A particle in a polyiamond of 25 triangles

·· ·· ·· ▼A ▲B ·· ·· ··
·· ▲C ▼D ▲E ▼F ▲G ▼H ··
▲I ▼J ▲K ▼L ▲M ▼N ▲O ▼P
▼Q ▲R ▼S ▲T ▼U ▲V ▼W ··
·· ·· ·· ·· ·· ▼X ▲Y ··

These equilateral triangles of side 1 are joined along their common edges. Bound the lowest eigenvalue λ₁ of the continuum −∇² with hard walls. Then enclose the next levels.

Bounds are rounded outwards (lower ones down, upper ones up), and the tabulated levels μ are rounded down. Gaps and ratios come from the printed bounds.

The area is 25√3/4, so Faber–Krahn gives λ₁ ≥ 1.678. Along the three lattice directions, chord lengths ℓ are at most (4, 4, 4) in L; (4, 4, 3) in E, F, K, M, N, O, S, U, V and W; (4, 3, 3) in D, G, J and T. Each chord costs at least π²/ℓ², |∇ψ|² is 2/3 of the three squared derivatives' sum, and no triangle, listed or not, has a smaller Σ1/ℓ² than the first, so λ₁ ≥ (2π²/3)(1/16 + 1/16 + 1/16) ≥ 1.233.

Crouzeix–Raviart functions are linear on each triangle and match only at edge midpoints. Their lowest level μ obeys μu = 16u − 4s, where s sums u over the other edges of an edge's two triangles. By Collatz–Wielandt, the largest s/u for any positive u on the 29 inner edges bounds μ from below:

edge | u | s | s/u ≤
AB | 11 | 37 | 3.364
BF | 37 | 11 + 62 + 57 = 130 | 3.514
CD | 22 | 30 + 46 = 76 | 3.455
CJ | 30 | 22 + 28 + 56 = 106 | 3.534
DE | 46 | 22 + 62 + 79 = 163 | 3.544
EF | 62 | 37 + 46 + 79 + 57 = 219 | 3.533
EL | 79 | 46 + 62 + 81 + 91 = 280 | 3.545
FG | 57 | 37 + 62 + 35 + 67 = 201 | 3.527
GH | 35 | 57 + 67 = 124 | 3.543
GN | 67 | 57 + 35 + 84 + 60 = 236 | 3.523
IJ | 28 | 30 + 12 + 56 = 98 | 3.500
IQ | 12 | 28 + 13 = 41 | 3.417
JK | 56 | 30 + 28 + 81 + 59 = 198 | 3.536
KL | 81 | 79 + 56 + 59 + 91 = 285 | 3.519
KS | 59 | 56 + 81 + 32 + 40 = 209 | 3.543
LM | 91 | 79 + 81 + 84 + 78 = 322 | 3.539
MN | 84 | 67 + 91 + 78 + 60 = 296 | 3.524
MU | 78 | 91 + 84 + 48 + 52 = 275 | 3.526
NO | 60 | 67 + 84 + 27 + 34 = 212 | 3.534
OP | 27 | 60 + 34 = 94 | 3.482
OW | 34 | 60 + 27 + 32 = 119 | 3.500
QR | 13 | 12 + 32 = 44 | 3.385
RS | 32 | 59 + 13 + 40 = 112 | 3.500
ST | 40 | 59 + 32 + 48 = 139 | 3.475
TU | 48 | 78 + 40 + 52 = 170 | 3.542
UV | 52 | 78 + 48 + 32 + 26 = 184 | 3.539
VW | 32 | 34 + 52 + 26 = 112 | 3.500
VX | 26 | 52 + 32 + 8 = 92 | 3.539
XY | 8 | 26 | 3.250

So μ ≥ 16 − 4×280/79 = 144/79, from EL. Liu's bound 1/λ₁ ≤ 1/μ + (0.1893h)² allows for what such functions miss on triangles of side h. With h = 1 it gives λ₁ ≥ 1.711. From above, take a continuous piecewise linear ψ with these values on the lattice with h = 1/2, where dots lie on the wall:

             ·   ·   ·
               ·   1   ·
         ·   ·   ·   4   ·   ·   ·
       ·   6   9  11   9   4   ·
     ·   8  14  17  16  11   ·   ·   ·
   ·   7  14  19  20  16   9   3   ·
 ·   4  10  15  18  17  12   6   ·
   ·   4   8  10  10   9   6   ·
     ·   ·   ·   ·   ·   3   ·
                       ·   1   ·
                         ·   ·   ·

With Σψ² = 4171 and Σψψ′ = 10780 over neighbouring pairs, λ₁ ≤ 32(12513 − 10780)/(12513 + 10780) ≤ 2.381. On finer meshes, the same two methods give:

h | edges | μ | lower | upper | gap/upper | time
1/2 | 133 | 2.0859 | 2.047 | 2.373 | 14% | 10 ms
1/4 | 566 | 2.1576 | 2.147 | 2.260 | 5.0% | 20 ms
1/8 | 2332 | 2.1847 | 2.182 | 2.224 | 1.9% | 60 ms
1/16 | 9464 | 2.195 | 2.194 | 2.211 | 0.77% | 1.1 s (also bounding λ₂ to λ₉)

The finest mesh also proves λ₂ ≥ ρ = 4.66. For a normalized trial state u of energy Λ < ρ and a field σ with div σ = −Λu, let η² = ∫|σ − ∇u|². Lehmann–Goerisch gives 1/λ₁ ≤ 1/Λ + ρη²/(Λ²(ρ − Λ)).

degree | triangles | η² | lower | upper Λ | gap/upper | time
2 | 100 | 0.028 | 2.170 | 2.223 | 2.4% | 20 ms
4 | 100 | 0.0068 | 2.193 | 2.2066 | 0.62% | 30 ms
2 | 208, graded | 0.0041 | 2.1982 | 2.2060 | 0.35% | 20 ms
4 | 316, graded | 3.3×10⁻⁵ | 2.202277 | 2.202340 | 0.0029% | 70 ms

With λ₆ ≥ 11.1 and five trial states of degree 4, the matrix form of the same bound gives:

level | Liu, h = 1/16 | lower | upper | upper over λ₁'s
2 | 4.668 | 4.68302 | 4.68320 | 2.13
3 | 5.988 | 6.01652 | 6.01694 | 2.73
4 | 8.612 | 8.64764 | 8.64859 | 3.93
5 | 9.105 | 9.12914 | 9.12940 | 4.15